Electron capture from hydrogen (n = 1) into Sc²⁰⁺ (n = 12)

An electron in ℝ³ has H = −½Δ − 21/r_A − 1/r_B in atomic units, with A and B fixed R apart. In ξ = (r_A+r_B)/R and η = (r_B−r_A)/R, the level 12oσ of ScH²¹⁺ has axial angular momentum m = 0, no node in ξ and 11 nodes in η, and 13qσ has one more in η (the names are those of the united atom). How close do their energies E come for 15 ≤ R ≤ 23?

Bounds are rounded outwards (lower ones down, upper ones up). Percentages and the tables' bounds on the gap come from the printed numbers.

A's n = 12 parabolic state with n₁ = 0, n₂ = 11 has E ≈ −49/32 − 1/R − 66/(7R²) − 4664/(49R³), and B's n = 1 state with n₂ = 0 has E ≈ −1/2 − 21/R. To order 1/R these uncertified curves meet at 20/(33/32) = 19.4, and with all their terms at 18.6. Their combinations have 11 + 0 = 11 or 12 nodes in η.

With E = −2p²/R², 2r_Ar_B(H−E) is the sum of X = −∂(ξ²−1)∂ + p²(ξ²−1) − 22Rξ on ξ > 1 and Y = −∂(1−η²)∂ + p²(1−η²) − 20Rη on |η| < 1. Both levels use X's lowest eigenvalue α, with Y's twelfth or 13th β. Those never coincide, so 12oσ and 13qσ can't cross. As α + β grows with p and vanishes at a level, the level is above a trial energy exactly when α + β > 0 there. On Laguerre and Legendre series, X and Y are diagonal plus a sum of squares. Dropping the squares beyond a cut gives exact floors under α and β, and zeroing the coefficients beyond it gives ceilings.
At R = 18.5 and p = 16.8, 12oσ has α ≤ −387.2 and β ≤ 386.5, so α + β ≤ −0.7, and 13qσ has α ≥ −387.3 and β ≥ 387.9, so α + β ≥ 0.6. In Y, 282.2(1−η²) − 370.0η crests at η = −0.66 with the value 403.5, 17.0 above 12oσ's β ≈ 386.5, so the electron has to tunnel from B to A.

At 18.5, cuts at N Laguerre and L Legendre terms give:
N | L | 12oσ | 13qσ | apart by at least | time
3 | 20 | [−7.64, −1.51] | [−5.19, −1.32] | overlap | 40 ms
3 | 23 | [−3.34, −1.64] | [−2.64, −1.48] | overlap | 40 ms
3 | 26 | [−1.96, −1.64] | [−1.76, −1.58] | overlap | 40 ms
3 | 29 | [−1.685, −1.653] | [−1.670, −1.632] | overlap | 50 ms
4 | 32 | [−1.6581, −1.6574] | [−1.6374, −1.6368] | 0.02 | 50 ms
5 | 35 | [−1.6576, −1.6575] | [−1.6370, −1.6369] | 0.0205 | 50 ms

From 15 to 23 the two trade places. The last column has each one's probability (uncertified) of being on B's side of the crest in Y's potential.
R | 12oσ | 13qσ | gap ≤ | on B
15 | [−1.91, −1.90] | [−1.70, −1.69] | 0.22 | 0.78, 0.13
17.5 | [−1.717, −1.716] | [−1.660, −1.659] | 0.058 | 0.85, 0.13
18.1 | [−1.678, −1.677] | [−1.649, −1.648] | 0.030 | 0.71, 0.27
18.5 | [−1.65754, −1.65753] | [−1.63693, −1.63692] | 0.0207 | 0.36, 0.62
18.8 | [−1.649, −1.648] | [−1.624, −1.623] | 0.026 | 0.11, 0.86
19.5 | [−1.638, −1.637] | [−1.585, −1.584] | 0.054 | 0.01, 0.97
23 | [−1.61, −1.60] | [−1.42, −1.41] | 0.20 | <0.01, 0.99

A table says nothing between its rows, but the product RE falls as R grows, by the virial theorem. So on a stretch [x, y] the gap is at least (y × 13qσ's floor at y − x × 12oσ's ceiling at x)/y. For instance,
on [20.8, 23], (20.8×1.62 − 23×1.42)/23 ≥ 0.0450;
on [19.7, 20.8], (19.7×1.634 − 20.8×1.516)/20.8 ≥ 0.0315;
on [19.15, 19.7], (19.15×1.642 − 19.7×1.574)/19.7 ≥ 0.0221;
on [18.55, 18.68], (18.55×1.655 − 18.68×1.63)/18.68 ≥ 0.0134;
on [18.43, 18.55], (18.43×1.6603 − 18.55×1.635)/18.55 ≥ 0.0145;
on [18.28, 18.43], (18.28×1.6675 − 18.43×1.6395)/18.43 ≥ 0.0144;
on [16.5, 17.59], (16.5×1.79 − 17.59×1.659)/17.59 ≥ 0.0200;
on [15, 16.5], (15×1.9 − 16.5×1.68)/16.5 ≥ 0.0472.
12 stretches prove a gap of at least 0.0120, 25 stretches (1.5 s) prove 0.0190, and 51 stretches (2.6 s) prove 0.0203. So the least gap is in [0.0203, 0.0207], which fixes it to 2.0%; its top end is 4.1% of hydrogen's n = 1 binding energy.

The slopes of the two series differ by 20/R² − 18.9/R³ − 286/R⁴ = 0.0530 at R = 18.5. With that, Landau–Zener theory (no bound) gives even odds of capture in one passage at the radial speed π(0.0207)²/(2 ln 2 × 0.0530) = 0.018.